N-representability conditions along a potential curve: starting from one B–C σ bond and two B–N π bonds of the molecule C=CB=N with its C2–B bond stretched to 1.80 Å

We compare three geometries.
A. The molecule C₂H₄BN (SMILES C=CB=N, with its heavy atoms numbered from the left), with its C2–B bond stretched from 1.52 to 1.80 Å. It lies in the xy plane. Bond lengths in Å: B–N 1.24.
B. The molecule C₂H₄BN, with its C2–B bond stretched from 1.52 to 2.10 Å. It lies in the xy plane. Bond lengths in Å: B–N 1.24.
C. The molecule C₂H₄BN, with its C2–B bond stretched from 1.52 to 3.70 Å. It lies in the xy plane. Bond lengths in Å: B–N 1.24.

We keep 6 electrons in 6 localized RHF/6-31G* orbitals, and freeze the other 22. Filled in the mean field: 1 = π(B–N), 2 = πz(B–N), 3 = σ(C2–B). Empty: 4 = σ*(C2–B), 5 = π*(B–N), 6 = πz*(B–N).

H = Σ h_pq E_pq + ½ Σ (pq|rs)(E_pq E_rs − δ_qr E_ps), where E_pq = a_p†a_q + b_p†b_q, and a and b annihilate up and down electrons. Our bounds are for this finite model, defined by these rounded integrals, with h_pq = h_qp, (pq|rs) = (qp|rs) = (rs|pq) and all others zero. Repulsion integrals under 5 were replaced by their mean field. All energies are in millihartree. H leaves out the nuclear repulsion and the frozen electrons' energy, which change with the geometry, so only the gaps can be compared between geometries. Each integral is given at A/B/C.
h11 = −2455/−2432/−2355, h22 = −2454/−2432/−2356, h33 = −2258/−2037/−1531, h44 = −1604/−1616/−1329, h55 = −2007/−1968/−1848, h66 = −1992/−1961/−1847, h13 = 0/0/1, h15 = 146/158/185, h26 = 147/158/185, h34 = 177/213/342, h45 = −8/−5/−1
(11|11) = 544/545/545, (11|22) = 497/497/497, (11|33) = 267/253/221, (11|44) = 277/261/201, (11|55) = 450/449/446, (11|66) = 416/417/416, (22|22) = 546/546/545, (22|33) = 266/253/221, (22|44) = 276/260/201, (22|55) = 419/418/416, (22|66) = 445/446/446, (33|33) = 599/527/355, (33|44) = 571/517/364, (33|55) = 365/341/288, (33|66) = 366/341/288, (44|44) = 586/546/423, (44|55) = 373/347/255, (44|66) = 374/348/255, (55|55) = 471/468/464, (55|66) = 429/427/425, (66|66) = 465/465/464
(12|12) = 24/24/24, (13|13) = 5/5/6, (14|14) = 5/5/0, (15|15) = 113/113/112, (16|16) = 11/11/11, (23|23) = 5/5/6, (24|24) = 5/5/0, (25|25) = 11/11/11, (26|26) = 111/112/112, (34|34) = 142/146/163, (35|35) = 28/29/32, (36|36) = 28/28/32, (45|45) = 30/29/23, (46|46) = 30/29/23, (56|56) = 20/20/19
(11|15) = −100/−100/−100, (11|26) = −86/−86/−86, (11|34) = −55/−62/−85, (22|15) = −87/−87/−86, (22|26) = −101/−100/−100, (22|34) = −55/−61/−85, (33|15) = 66/60/47, (33|26) = 65/59/47, (33|34) = 33/24/−13, (44|15) = 66/61/38, (44|26) = 65/60/38, (44|34) = 41/41/61, (55|26) = −9/−9/−8, (55|34) = −78/−88/−121, (66|15) = −7/−8/−8, (66|34) = −75/−87/−121
(12|16) = −7/−7/−7, (12|25) = −7/−7/−7, (12|56) = 15/15/15, (13|14) = −5/−5/−5, (13|35) = 12/12/13, (13|45) = −12/−12/−11, (14|35) = −11/−11/−10, (14|45) = 12/12/9, (15|26) = 89/90/90, (15|34) = −19/−21/−26, (16|25) = 11/11/11, (23|24) = −5/−5/−5, (23|36) = 11/11/13, (23|46) = −12/−12/−11, (24|36) = −11/−11/−10, (24|46) = 12/11/9, (26|34) = −18/−20/−26, (35|45) = −28/−28/−27, (36|46) = −28/−28/−27

We want one set of conditions that bounds the energy E of the lowest singlet well at all three geometries. Which are needed where? The variational 2-RDM (two-electron reduced density matrix) lower bound, or bootstrap, is a semidefinite program. Its unknowns are the one- and two-body moments (expectation values), and it minimizes ⟨H⟩ under conditions that the true state meets. The moments that it finds, the minimizer, need not be those of any state. They can be taken real, and averaged over spin rotations and the changes of orbitals' signs that leave H unchanged. We start with the sum rules ⟨N⟩ = 6, ⟨E_pq N⟩ = 6⟨E_pq⟩ and ⟨S²⟩ = 0, and with ⟨O†O⟩ ≥ 0 for every O that removes two electrons (the P condition), adds two (Q) or moves one (G). At each step we try further conditions, going on to larger ones, up to a limit, if none gains much. We shortlist them by their results, and from that list keep the cheapest that lowers the largest gap at least two thirds as much as the best.

For orbital 1, say, α1 = a1†a1, β1 = b1†b1, α1′ = 1 − α1, n1 = E11, m1 = 2 − n1, S1 is its spin, and z1, s1 and d1 project on zero, single and double occupation. Numbers are computed in floating point unless they are called proved. Proved bounds are rounded outwards. Unproved energies and gains can be off by 1 in their last digit, as we round them so that they add up. Working uses the printed numbers, an expectation value given without working uses the unrounded moments, and a 0 may be a small number rounded.

The upper bounds come from trial states. Their main configurations are given as the number of electrons in each orbital, with their weights rounded down.
At A, the lowest singlet eigenvector is at −8657.997, with 222000 94.2%, 112011 1.8%, 022020 1.1%, 202002 1.0%, 220200 0.97%, 122010 0.12%.
At B, the lowest singlet eigenvector is at −8315.540, with 222000 92.6%, 220200 2.2%, 112011 1.8%, 022020 1.1%, 202002 1.1%, 121110 0.18%.
At C, the lowest singlet eigenvector is at −7482.311, with 222000 77.7%, 220200 14.5%, 112011 1.6%, 221100 1.2%, 022020 1.0%, 202002 1.0%.

Step 1. P, Q and G leave gaps of 4.452, 5.831 and 9.048.

We look at A. We show a few of the moments, rounded, in units of 10⁻⁴. We mostly pick ones that differ a lot from the trial state's, or that a test below depends on.
moment | meaning | trial state | minimizer
z3 | σ(C2–B) empty | 108 | 130
m1m3 | holes in π(B–N) times holes in σ(C2–B) | 21 | 154
m2m3 | holes in πz(B–N) times holes in σ(C2–B) | 20 | 139
m3n6 | holes in σ(C2–B) times electrons in πz*(B–N) | 30 | 149
S1·S3 | spin correlation of π(B–N) and σ(C2–B) | −7 | −13
E51² | a pair from π(B–N) to π*(B–N) | −2128 | −2300
E51E62 | electrons from π(B–N) to π*(B–N) and from πz(B–N) to πz*(B–N) | −2593 | −2735
Against the trial state, the minimizer changes the terms of H that move no electrons by +5.87. Among the others, it saves most on moving two electrons from π(B–N) and πz(B–N) to π*(B–N) and πz*(B–N) (−2.31), then a pair from π(B–N) to π*(B–N) (−1.94), then a pair from πz(B–N) to πz*(B–N) (−1.90).
With K = n4 + n5 + n6 electrons excited, ⟨K(K − 1)⟩/⟨K⟩ would be 1 for double excitations alone. It is 1.06 in the trial state and 1.45 in the minimizer, whose excitations come in larger bunches.

To find the numbered tests, we scan thousands of simple inequalities at the minimizer, and pick a few that it breaks, favouring short ones with a large estimated gain.

(1) W = 3 S1·S3 + 2 S2·S3 vanishes unless σ(C2–B) has an unpaired electron. If only orbital 1 has one too, W ≥ −9/4, and if only 2 has, W ≥ −3/2. If both have, W is 5/4 in the quartet and −5/4 ± ½√7 in the doublets. So, rounding down, W ≥ −(21/8) s3.
⟨(21/8) s3 + 3 S1·S3 + 2 S2·S3⟩ = (21/8)(3) + 3(−13) + 2(−11) ≈ −53, which is impossible. The trial state gives 14.9.

We look at B.
moment | meaning | trial state | minimizer
z3 | σ(C2–B) empty | 238 | 278
m1m3 | holes in π(B–N) times holes in σ(C2–B) | 44 | 277
m3n5 | holes in σ(C2–B) times electrons in π*(B–N) | 56 | 251
S1·S3 | spin correlation of π(B–N) and σ(C2–B) | −14 | −27
E51E62 | electrons from π(B–N) to π*(B–N) and from πz(B–N) to πz*(B–N) | −2653 | −2867
Against the trial state, the minimizer changes the terms of H that move no electrons by +7.68. Among the others, it saves most on moving two electrons from π(B–N) and πz(B–N) to π*(B–N) and πz*(B–N) (−3.53), then a pair from πz(B–N) to πz*(B–N) (−2.24), then a pair from π(B–N) to π*(B–N) (−2.21).
⟨K(K − 1)⟩/⟨K⟩ is 1.56, against 1.09 in the trial state.

(2) The spin of σ(C2–B) can't pair fully with π(B–N) and πz(B–N) at once. They have spin j ≤ 1, and its product with a spin ½ is at least −(j + 1)/2. So S3·(S1 + S2) ≥ −s3.
⟨s3 + S1·S3 + S2·S3⟩ = 9 + (−27) + (−12) = −30, which is impossible. The trial state gives 10.4. Mixing in 30/40.4 ≈ 74% of the trial state would repair it, so alone it can close at most that much of the gap.

We look at C.
moment | meaning | trial state | minimizer
m1m3 | holes in π(B–N) times holes in σ(C2–B) | 241 | 579
m2m3 | holes in πz(B–N) times holes in σ(C2–B) | 239 | 580
m3n5 | holes in σ(C2–B) times electrons in π*(B–N) | 249 | 586
E31E54 | electrons from π(B–N) to σ(C2–B) and from σ*(C2–B) to π*(B–N) | 761 | 1089
E51E62 | electrons from π(B–N) to π*(B–N) and from πz(B–N) to πz*(B–N) | −2679 | −3051
Against the trial state, the minimizer changes the terms of H that move no electrons by +11.02. Among the others, it saves most on moving two electrons from π(B–N) and πz(B–N) to π*(B–N) and πz*(B–N) (−6.41), then a pair from π(B–N) to π*(B–N) (−3.49), then a pair from πz(B–N) to πz*(B–N) (−3.48).
⟨K(K − 1)⟩/⟨K⟩ is 1.46, against 1.13 in the trial state.

Erdahl's T1 condition is ⟨O†O + OO†⟩ ≥ 0 for any sum O of products of three annihilators. The three-body terms cancel.
(3) This tests the amplitude for moving two electrons from π(B–N) and σ*(C2–B) to σ(C2–B) and π*(B–N) with the T1 operators u = a3a4b5, v = a1a5b5 and w = a1a4b4, writing (u,v) for ⟨u†v + vu†⟩.
(u,u) = ⟨α3α4β5 + α3′α4′β5′⟩ = ⟨α3′ − α3′α4 − α3′β5 + α4β5⟩ = 1663 − 1654 − 157 + 145 = −3, which is already impossible
(v,v) = ⟨α1α5β5 + α1′α5′β5′⟩ = ⟨α1′ − α1′α5 − α1′β5 + α5β5⟩ = 345 − 330 − 223 + 214 = 6
(w,w) = ⟨α1α4β4 + α1′α4′β4′⟩ = ⟨α1′ − α1′α4 − α1′β4 + α4β4⟩ = 345 − 132 − 137 + 1579 = 1655
(u,v) = ⟨a1†a5†a4a3⟩ = 2
(u,w) = ⟨a3†b5†b4a1⟩ = 316
(v,w) = ⟨a5†b5†b4a4⟩ = 156
For O = 5u + 2v − w, (O,O) = 25(−3) + 4(6) + 1655 + 20(2) − 10(316) − 4(156) = −2140, which is impossible. The trial state gives 901.

T2 is like T1, but for products of a creator followed by two annihilators. Braces limit O to some orbitals. Three sets in braces give the orbitals for each of O's three factors. Doublet or quartet limits O to that spin. We can ask that a few orbitals have a positive reduced density matrix, with only the electron numbers and spins that the other orbitals can complete. Its higher moments are new unknowns, shared with any other condition on those orbitals.
A condition's cost is its number of Lagrange multipliers: one for an equation or inequality, and r(r + 1)/2 for each spin block with r rows, which makes 2034 for P, Q and G. Its gain is the rise in the bound when we add it and solve again.
To search for good orbitals for a type of condition, we estimate the gains of many choices at one geometry, solve with up to three of the most promising, and list the best at that geometry. Other candidates may just take the orbitals of a numbered test. In all we solve with 22 conditions, and list 11.
condition | cost | gain at A | gain at B | gain at C | largest gap
(2) alone | 1 | 0.107 | 0.154 | 0.000 | 9.048
T1 on {1,3}{4,5}{4,5} | 39 | 0.561 | 0.943 | 1.147 | 7.901
(2) for every choice of orbitals | 60 | 0.111 | 0.155 | 0.000 | 9.048
T2 on {1,2,5,6}†{4}{3,4} | 88 | 1.120 | 1.569 | 1.364 | 7.684
density matrix of {1,2,3} | 105 | 0.109 | 0.154 | 0.000 | 9.048
density matrix of {3,4,5} | 105 | 0.455 | 0.793 | 1.134 | 7.914
(1) for every choice of orbitals | 120 | 0.110 | 0.155 | 0.000 | 9.048
doublet T1 on {4}{1,2,3}{4,5,6} | 120 | 1.045 | 1.685 | 1.712 | 7.336
T2 on {1,2,5,6}†{3,4}{3,4} | 146 | 1.177 | 1.779 | 2.508 | 6.540
T1 on {1,3,4,5} | 220 | 1.092 | 1.687 | 2.778 | 6.270
doublet T1 on {1,2,3}{4,5,6}{4,5,6} | 378 | 2.049 | 3.072 | 3.131 | 5.917
We keep T2 on {1,2,5,6}†{3,4}{3,4}, and the gaps become 3.275, 4.052 and 6.540.

Step 2. The largest gap is at C.
moment | meaning | trial state | minimizer
z1 | π(B–N) empty | 137 | 175
m1n5 | holes in π(B–N) times electrons in π*(B–N) | 833 | 1041
m3n5 | holes in σ(C2–B) times electrons in π*(B–N) | 249 | 547
m3n6 | holes in σ(C2–B) times electrons in πz*(B–N) | 247 | 545
E51E62 | electrons from π(B–N) to π*(B–N) and from πz(B–N) to πz*(B–N) | −2679 | −2963
⟨K(K − 1)⟩/⟨K⟩ is 1.36, against 1.13 in the trial state.

(4) X = α1′ + β1′ − α5 takes integer values, so X(X − 1) ≥ 0.
⟨½X(X − 1)⟩ = ⟨α5 + α1′β1′ − α1′α5 − β1′α5⟩ = 333 + 175 − 311 − 210 = −13, which is impossible. The trial state gives 5.2.

(5) This tests the amplitude for moving two electrons from π(B–N) and π*(B–N) to πz(B–N) and πz*(B–N) with the T1 operators u = a1b1a5 and v = b1a2a6.
(u,u) = ⟨α1β1α5 + α1′β1′α5′⟩ = ⟨α5 + α1′β1′ − α1′α5 − β1′α5⟩ = 333 + 175 − 311 − 210 = −13, which is already impossible
(v,v) = ⟨β1α2α6 + β1′α2′α6′⟩ = ⟨α6 + β1′α2′ − β1′α6 − α2′α6⟩ = 331 + 83 − 102 − 309 = 3
(u,v) = ⟨−a2†a6†a5a1⟩ = 18
For O = u − v, (O,O) = −13 + 3 − 2(18) = −46, which is impossible. The trial state gives 24.5.

T2′ extends T2 by letting each of its two squares add its own single annihilators, on any of the same orbitals, to O.
We solve with 16 conditions, and list 9.
condition | cost | gain at A | gain at B | gain at C | largest gap
density matrix of {1,5} | 15 | 0.000 | 0.002 | 0.059 | 6.481
T1 on {1}{1,2}{5,6} | 24 | 0.009 | 0.070 | 0.430 | 6.110
T1 on {1,2}{1,2}{5,6} | 39 | 0.111 | 0.274 | 0.850 | 5.690
density matrix of {2,3,6} | 105 | 0.215 | 0.275 | 0.504 | 6.036
T1 on {3,4,5,6} | 220 | 0.602 | 0.911 | 1.232 | 5.308
T1 on {1,2,5,6} | 220 | 0.189 | 0.365 | 0.982 | 5.558
T1 on {1,3,4,5} | 220 | 0.336 | 0.620 | 1.439 | 5.101
T2′ on {1,3}†{1,3}{4,5} | 336 | 0.364 | 0.401 | 0.196 | 6.344
T2′ on {5,6}†{1,2}{5,6} | 336 | 0.148 | 0.213 | 0.382 | 6.158
We keep T1 on {1,3,4,5}, and the gaps become 2.939, 3.432 and 5.101.

Step 3. The largest gap is at C.
moment | meaning | trial state | minimizer
d6 | πz*(B–N) doubly occupied | 138 | 240
m3n6 | holes in σ(C2–B) times electrons in πz*(B–N) | 247 | 565
S2·S6 | spin correlation of πz(B–N) and πz*(B–N) | −148 | −158
S3·S6 | spin correlation of σ(C2–B) and πz*(B–N) | −12 | 46
E51E62 | electrons from π(B–N) to π*(B–N) and from πz(B–N) to πz*(B–N) | −2679 | −2939

(6) The spin of πz(B–N) can couple to πz*(B–N) only while that holds one electron, and S2·S6 is −¾ in a singlet and ¼ in a triplet. So S2·S6 ≥ −¾ s6.
⟨¾ s6 + S2·S6⟩ = ¾(172) + (−158) = −29, which is impossible. The trial state gives 70. So alone it can close at most 29/99 ≈ 29% of the gap.

(7) This tests the amplitude for moving two electrons from πz(B–N) and σ*(C2–B) to σ(C2–B) and πz*(B–N) with the T1 operators u = a2b3a6, v = a2a3b6 and w = a2b2a4.
(u,u) = ⟨α2β3α6 + α2′β3′α6′⟩ = ⟨α6 + α2′β3′ − α2′α6 − β3′α6⟩ = 326 + 143 − 301 − 156 = 12
(v,v) = ⟨α2α3β6 + α2′α3′β6′⟩ = ⟨β6 + α2′α3′ − α2′β6 − α3′β6⟩ = 326 + 104 − 196 − 156 = 78
(w,w) = ⟨α2β2α4 + α2′β2′α4′⟩ = ⟨α4 + α2′β2′ − α2′α4 − β2′α4⟩ = 1680 + 175 − 110 − 109 = 1636
(u,v) = ⟨−a3†b6†b3a6⟩ = 31
(u,w) = ⟨a6†b3†b2a4⟩ = 254
(v,w) = ⟨−a3†b6†b2a4⟩ = −70
For O = 6u − 2v − w, (O,O) = 36(12) + 4(78) + 1636 − 24(31) − 12(254) + 4(−70) = −1692, which is impossible. The trial state gives 1047.

We solve with 18 conditions, and list 8.
condition | cost | gain at A | gain at B | gain at C | largest gap
(6) alone | 1 | 0.001 | 0.008 | 0.080 | 5.021
(7) with any coefficients | 6 | 0.153 | 0.257 | 0.526 | 4.575
density matrix of {2,6} | 15 | 0.003 | 0.012 | 0.087 | 5.014
density matrix of {3,4,6} | 105 | 0.356 | 0.427 | 0.815 | 4.286
doublet T1 on {3,4}{2,3,6}{2,4,6} | 171 | 0.745 | 0.867 | 2.141 | 2.960
T1 on {3,4}{2,3,6}{2,4,6} | 181 | 0.745 | 0.867 | 2.141 | 2.960
T1 on {2,3,4,6} | 220 | 0.750 | 0.877 | 2.149 | 2.952
T2 on {2,3,4,6}†{4}{2,3,6} | 378 | 0.478 | 0.429 | 0.451 | 4.650
We keep doublet T1 on {3,4}{2,3,6}{2,4,6}, and the gaps become 2.194, 2.565 and 2.960.

Step 4. The largest gap is at C.
moment | meaning | trial state | minimizer
d4 | σ*(C2–B) doubly occupied | 1537 | 1516
m3 | holes in σ(C2–B) | 3347 | 3307
m2n4 | holes in πz(B–N) times electrons in σ*(C2–B) | 239 | 142
n4n5 | electrons in σ*(C2–B) times electrons in π*(B–N) | 241 | 144
E51E62 | electrons from π(B–N) to π*(B–N) and from πz(B–N) to πz*(B–N) | −2679 | −2838

(8) This tests the amplitude for moving a pair from σ*(C2–B) to π*(B–N) with the T1 operators u = a3a4b4, v = a3a5b5 and w = a3a6b6.
(u,u) = ⟨α3α4β4 + α3′α4′β4′⟩ = ⟨α3′ − α3′α4 − α3′β4 + α4β4⟩ = 12
(v,v) = ⟨α3α5β5 + α3′α5′β5′⟩ = ⟨α3′ − α3′α5 − α3′β5 + α5β5⟩ = 1735
(w,w) = ⟨α3α6β6 + α3′α6′β6′⟩ = ⟨α3′ − α3′α6 − α3′β6 + α6β6⟩ = 1734
(u,v) = ⟨a5†b5†b4a4⟩ = 127
(u,w) = ⟨a6†b6†b4a4⟩ = 126
(v,w) = ⟨a6†b6†b5a5⟩ = 77
For O = 16u − v − w, (O,O) = 256(12) + 1735 + 1734 − 32(127) − 32(126) + 2(77) = −1401, which is impossible. The trial state gives 1128.

We solve with 32 conditions, and list 12. From a long list like this one we also drop some at random, but never the best of all at that geometry.
condition | cost | gain at A | gain at B | gain at C | largest gap
(8) with any coefficients | 6 | 0.000 | 0.000 | 0.080 | 2.880
T1 on {1,2,3} | 37 | 0.000 | 0.000 | 0.000 | 2.960
density matrix of {1,3,4} | 105 | 0.056 | 0.099 | 0.056 | 2.904
density matrix of {3,4,5} | 105 | 0.048 | 0.082 | 0.036 | 2.924
T1 on {3,4,5,6} | 220 | 0.213 | 0.299 | 0.270 | 2.690
doublet T1 on {1,2,3}{1,2,3}{4,5,6} | 378 | 0.241 | 0.322 | 0.250 | 2.710
density matrix of {1,2,5,6} | 860 | 0.993 | 0.962 | 0.946 | 2.014
T1 on {1,3,4,5,6} | 875 | 0.276 | 0.367 | 0.329 | 2.631
T2′ on {1,2,6}†{1,6}{1,2,5} | 981 | 0.044 | 0.029 | 0.161 | 2.799
density matrices of {1,2,5,6} and {3,4,5,6} | 1720 | 1.379 | 1.396 | 1.321 | 1.639
all of T1 | 2695 | 0.884 | 0.979 | 0.991 | 1.969
T2′ on {1,2,3,6}†{4,5,6}{1,2,4,5,6} | 5322 | 1.021 | 1.197 | 0.840 | 2.120
We keep the density matrix of {1,2,5,6}, and the gaps become 1.201, 1.603 and 2.014.

Step 5. The largest gap is at C.
moment | meaning | trial state | minimizer
S1·S4 | spin correlation of π(B–N) and σ*(C2–B) | −12 | 5
S3·S5 | spin correlation of σ(C2–B) and π*(B–N) | −12 | 8
S3·S6 | spin correlation of σ(C2–B) and πz*(B–N) | −12 | 8
E61E52 | electrons from π(B–N) to πz*(B–N) and from πz(B–N) to π*(B–N) | 724 | 541
E62E43 | electrons from πz(B–N) to πz*(B–N) and from σ(C2–B) to σ*(C2–B) | 403 | 700

We solve with 9 conditions, and list 5.
condition | cost | gain at A | gain at B | gain at C | largest gap
T1 on {2,3,4,5,6} | 875 | 0.274 | 0.340 | 0.221 | 1.793
T1 on {3,5,6}{4,5,6}{1,2,3,4,6} | 1312 | 0.355 | 0.384 | 0.255 | 1.759
T2′ on {2,3,6}†{3,4,6}{2,3,4,6} | 1602 | 0.125 | 0.127 | 0.109 | 1.905
doublet T1 | 2485 | 0.609 | 0.652 | 0.636 | 1.378
all of T1 | 2695 | 0.609 | 0.652 | 0.636 | 1.378
We keep doublet T1, and the gaps become 0.592, 0.951 and 1.378.

Step 6. The largest gap is at C.
moment | meaning | trial state | minimizer
m2m3 | holes in πz(B–N) times holes in σ(C2–B) | 239 | 137
n4n5 | electrons in σ*(C2–B) times electrons in π*(B–N) | 241 | 138
n4n6 | electrons in σ*(C2–B) times electrons in πz*(B–N) | 239 | 135
E51E43 | electrons from π(B–N) to π*(B–N) and from σ(C2–B) to σ*(C2–B) | 405 | 678
E62E43 | electrons from πz(B–N) to πz*(B–N) and from σ(C2–B) to σ*(C2–B) | 403 | 679

We solve with 5 conditions, and list 3.
condition | cost | gain at A | gain at B | gain at C | largest gap
density matrix of {1,2,3,5} | 860 | 0.125 | 0.202 | 0.232 | 1.146
all of T1 | 2695 | 0.000 | 0.000 | 0.000 | 1.378
T2′ on {3,4,5,6}†{1,3,5,6}{3,4,5,6} | 6073 | 0.010 | 0.007 | 0.003 | 1.375
We keep the density matrix of {1,2,3,5}, and the gaps become 0.467, 0.749 and 1.146.

The non-parallelity error, the largest gap less the smallest, has gone from 4.596 to 0.679. For comparison, P, Q and G would leave 1.310, 1.586 and 1.969 with all of T1 at a cost of 2695, or 0.247, 0.318 and 0.694 with all of T2′ at a cost of 30201.

For the conditions that we kept, the Lagrange multipliers write H as a constant plus terms with nonnegative expectation values (a sum-of-squares certificate, too long to print). Rounding them and the trial states, checking in exact arithmetic and rounding the result outwards proves −8658.465 ≤ E(A) ≤ −8657.997, −8316.290 ≤ E(B) ≤ −8315.539 and −7483.457 ≤ E(C) ≤ −7482.311.
Evaluating the certificate in the trial state shows where the remaining gap at C is, rounded so as to add up: 0.062 in P, 0.048 in Q, 0.582 in G, 0.173 in the density matrix of {1,2,5,6}, 0.198 in doublet T1 and 0.083 in the density matrix of {1,2,3,5}. The other conditions have under 0.001 each.